Exactly solvable pieces for the mixed-spin (1, 1/2) Heisenberg model on a partly diamond-decorated CdSO₄ net, J = (1, 1, 1)

Spins 1 (A sites) and 1/2 (B sites) sit on the infinite CdSO₄ net with each bond of one kind replaced by a bonded pair of sites, each joined to both its ends. Its 3D cell has six sites (A1, A2, B1 to B4), and B1(1,0,0) is B1 shifted by (1,0,0) cells. Each cell's twelve bonds form three symmetry classes:
class 1, J₁ = 1: A1–B1, A1–B1(1,0,0), A1–B3, A1–B3(1,0,0), A2–B2, A2–B2(0,1,0), A2–B4, A2–B4(0,1,0) (making one-dimensional strands)
class 2, J₂ = 1: B1–B3, B2–B4 (making dimers)
class 3, J₃ = 1: A1–A2, A1–A2(0,0,−1) (original bonds, making chains)
H = Σ J Sᵢ·Sⱼ counts each bond once, with ħ = 1. Bound the ground-state energy per site, e.

Decimal bounds are rounded outwards (lower ones down, upper ones up). Gaps and percentages come from the printed numbers.

Let cₖ be the mean of ⟨S·S⟩ over class k. The classes have 4/3, 1/3 and 1/3 bonds per site, so e = (4/3)c₁ + (1/3)c₂ + (1/3)c₃. An operator inequality on a small piece, averaged over its symmetry copies, constrains c₁, c₂ and c₃ in any state. Minimizing e under such constraints gives a lower bound. A piece's sites are numbered as listed, and a sum of spins shares its letter with its quantum number.

Single bonds allow −1 ≤ c₁ ≤ 1/2 for spins 1/2 and 1, −3/4 ≤ c₂ ≤ 1/4 for spins 1/2 and 1/2 and −2 ≤ c₃ ≤ 1 for spins 1 and 1, so e ≥ −9/4, with the optimum c = (−1, −3/4, −2).

Stars.
(a) On the three-arm star {B1, B3, A1, A1(−1,0,0)}, K = S₂+S₃+S₄ and T = S₁+K give S₁·K = (1/2)T(T+1) − (1/2)K(K+1) − 3/8, with minimum −7/4 at (K, T) = (5/2, 2) (next −5/4 at (3/2, 1), then −3/4 at (1/2, 0)). Its bonds 1–3, 1–4 (class 1) and 1–2 (class 2) give 2c₁ + c₂ ≥ −7/4, which the last optimum's −11/4 violates.
(b) On the six-arm star {A1, B1, B3, B1(1,0,0), B3(1,0,0), A2, A2(0,0,−1)}, K = S₂+…+S₇ and T = S₁+K give S₁·K = (1/2)T(T+1) − (1/2)K(K+1) − 1, with minimum −5 at (K, T) = (4, 3) (next −4 at (3, 2), then −3 at (2, 1)). Its bonds 1–2, 1–3, 1–4, 1–5 (class 1) and 1–6, 1–7 (class 3) give 4c₁ + 2c₃ ≥ −5, which the last optimum's −8 violates.
By (a) and (b), e = (1/3)(2c₁ + c₂) + (1/6)(4c₁ + 2c₃) ≥ −7/12 − 5/6 = −17/12, now at c = (−1/2, −3/4, −3/2).

Simplices.
(c) On the triangle {B1, B3, A1}, T = S₁+S₂+S₃ gives S₁·S₂ + S₁·S₃ + S₂·S₃ = (1/2)T(T+1) − 7/4, with minimum −7/4 at T = 0 (next −3/4 at 1, then 5/4 at 2). Its bonds 1–3, 2–3 (class 1) and 1–2 (class 2) give 2c₁ + c₂ ≥ −7/4, which the last optimum's −7/4 just meets.
They gain nothing, as c = (−1/2, −3/4, −3/2) still satisfies the one inequality kept for these pieces.

Complete multipartite pieces gain nothing, as c = (−1/2, −3/4, −3/2) still satisfies the one inequality kept for these pieces: 4c₁ ≥ −3, from equal weights on the square {B1(1,0,0), B3(1,0,0), A1, A1(1,0,0)} (opposite corners first).

Pieces with weighted inner bonds.
(d) On the braced square {A1, A1(1,0,0), B1(1,0,0), B3(1,0,0)}, K = S₁+S₂, L = S₃+S₄ and T = K+L give K·L + 3S₃·S₄ = (1/2)T(T+1) + L(L+1) − (1/2)K(K+1) − 9/4, with minimum −9/4 at (K, L, T) = (0, 0, 0), (1, 0, 1), (2, 0, 2) and (2, 1, 1) (next −5/4 at (1, 1, 0)). Its bonds 1–3, 1–4, 2–3, 2–4 (class 1) and 3–4 (class 2), counted with their weights, give 4c₁ + 3c₂ ≥ −9/4, which the last optimum's −17/4 violates.
The new optimum also rests on a piece of an earlier kind.
(e) On the two-arm star {B1, A1, A1(−1,0,0)}, K = S₂+S₃ and T = S₁+K give S₁·K = (1/2)T(T+1) − (1/2)K(K+1) − 3/8, with minimum −3/2 at (K, T) = (2, 3/2) (next −1 at (1, 1/2), then 0 at (0, 1/2)). Its two bonds of class 1 give 2c₁ ≥ −3/2, which the last optimum's −1 satisfies.
By (e), (b) and (d), e = (1/9)(2c₁) + (1/6)(4c₁ + 2c₃) + (1/9)(4c₁ + 3c₂) ≥ −1/6 − 5/6 − 1/4 = −5/4, now at c = (−3/4, 1/4, −1).

Trial states give upper bounds.
Put A2, B1 and B3 down and A1, B2 and B4 up in every cell. Then 8 of 8, 0 of 2 and 2 of 2 bonds are antiparallel, so c = (−1/2, 1/4, −1) and e ≤ −11/12 < −0.9166.
On each antiparallel bond, with i up and j down, now apply exp(−2iθ SˣᵢSʸⱼ), and write s = sin θ, u = cos θ. These gates commute, and a partner of spin S shortens a site's mean spin by u^(2S). Summing 2S over a site's partners gives m = 8 (A1, A2) and 4 (B1, B2, B3, B4). With g = uᵐ⁻¹, a gated bond's ⟨S·S⟩ is multiplied by gᵢgⱼ + s(gᵢ + gⱼ), and any other's by u^(2S) for each partner that its ends don't share:
  c₁ = −(1/2)u¹⁰ − (1/2)su³ − (1/2)su⁷
  c₂ = 1/4
  c₃ = −u¹⁴ − 2su⁷
At s = 0.16, c ≈ (−0.5892, 0.25, −1.1262) and e ≤ −1.0776.

Each row keeps the pieces above it, except in the last column. Gaps run from the exact fractions above to the −1.0776 of the gated state, relative to its magnitude.
pieces added | inequalities kept for these pieces (the strongest for each left side) | e ≥ | gap | e ≥ from these and single bonds
single bonds | 6 | −2.2500 | 109% | −2.2500
stars | 8 | −1.4167 | 31% | −1.4167
simplices | 1 | −1.4167 | 31% | −1.9167
complete multipartite pieces | 1 | −1.4167 | 31% | −1.9167
pieces with weighted inner bonds | 16 | −1.2500 | 16% | −1.2500
The last column also rests on:
  4c₁ + 2c₂ + 2c₃ ≥ −9/2, from weights 1 (1–2, 1–3, 1–4, 1–5, 1–6, 1–7, 4–5, 6–7) on the 7-site piece {A1, A2, A2(0,0,−1), B1, B3, B1(1,0,0), B3(1,0,0)}
  for simplices, e = (2/3)c₁ + (1/3)c₃ + (1/3)(2c₁ + c₂) ≥ −2/3 − 2/3 − 7/12 = −23/12
  for complete multipartite pieces, e = (1/3)c₂ + (1/3)c₃ + (1/3)(4c₁) ≥ −1/4 − 2/3 − 1 = −23/12
  for pieces with weighted inner bonds, e = (1/2)(−c₂) + (1/6)(4c₁ + 3c₂) + (1/6)(4c₁ + 2c₂ + 2c₃) ≥ −1/8 − 3/8 − 3/4 = −5/4
Of the inequalities kept in all rows together, 19 aren't printed above, as no bound in the table needs them.

So −1.2500 ≤ e ≤ −1.0776. The gated state leaves slack 0.3216 in (e), 0.3908 in (b) and 0.6432 in (d). Multiplied by 1/9, 1/6 and 1/9, that is 21%, 38% and 41% of the gap of 0.1724. With e ≤ −1.0776, single bonds and the lettered inequalities force −0.750 ≤ c₁ ≤ −0.181; c₂ ≥ −0.509; c₃ ≤ −0.482.